Thermal correlation of the spin-½ transverse-field Ising antiferromagnet on the hyperkagome lattice at T = 8

The infinite hyperkagome lattice has sites A to F in each cell (x,y,z). The bonds are A–B(1,0,0), A–C, A–D, A–F(0,0,−1), B–C, B–E, B–F(−1,0,−1), C–D, C–E, D–E(0,−1,0), D–F, E–F(0,1,0) and their translates, where a bare letter means cell 0. Each site has Pauli matrices X, Y, Z, and H is the sum of XᵢXⱼ over bonds and −(1/2) Zᵢ over sites. Bound ⟨X₁X₂⟩, where spin 1 is on A and spin 2 is on B(1,0,0), in any equilibrium state at temperature T = 8 that has all of H's symmetries.

Bounds are rounded outwards (lower ones down, upper ones up), and the gaps between them come from the printed numbers.

In equilibrium no local operator a can lower the free energy, which gives the energy–entropy balance ⟨a†[H,a]⟩/T ≥ ⟨a†a⟩ ln(⟨a†a⟩/⟨aa†⟩). The right side is convex, and so at least its tangent (1 + t)⟨a†a⟩ − c⟨aa†⟩ whenever c ≥ eᵗ.

Number the nearby sites 3 = C, 4 = D, 5 = F(0,0,−1), 6 = C(1,0,0), 7 = E(1,0,0). Then [H, X₁] = −iY₁ and [H, Z₁] = −2iY₁X₂ − 2iY₁X₃ − 2iY₁X₄ − 2iY₁X₅, and so on. Symmetry, with complex conjugation, reduces the averages needed below to m₁ = ⟨X₁X₂⟩. Each inequality is scaled to whole numbers.

For a lower bound:
The positive operator (1 + X₂X₅)(1 + X₁X₅) gives 1 + 3m₁ ≥ 0.
So m₁ ≥ −1/3.

For an upper bound:
a = Z₂ has ⟨a†a⟩ = 1, ⟨aa†⟩ = 1 and ⟨a†[H,a]⟩ = −8m₁, and with t = 0, c = 1 gives −m₁ ≥ 0.
So m₁ ≤ 0.

Imposing this for every a on k connected sites, at 12 equally spaced t up to ±0.55, with stationarity and positive density matrices on k + 1 sites, is a semidefinite program. Gaps are relative to the size of the last interval's midpoint, −0.109.
k | shapes of k sites | unknown averages | m₁ ≥ | m₁ ≤ | gap | time
1 | 1 | 4 | −1.000 | 0.001 | 918% | 0.09 s
2 | 1 | 23 | −0.287 | −0.067 | 202% | 0.2 s
3 | 3 | 139 | −0.133 | −0.084 | 45% | 3 s

At k = 3, the range is [−0.334, 0.985] without the balance inequalities, [−0.210, −0.083] with only the negative t, [−0.133, −0.074] with only the positive t, and [−0.136, −0.083] with four t up to ±0.45. Leaving out stationarity changes neither end by as much as 0.001. At other temperatures, with the t spaced to suit, it is [−0.032, −0.028] at T = 32, [−0.066, −0.051] at T = 16, [−0.240, −0.120] at T = 4 and [−0.326, −0.150] at T = 2.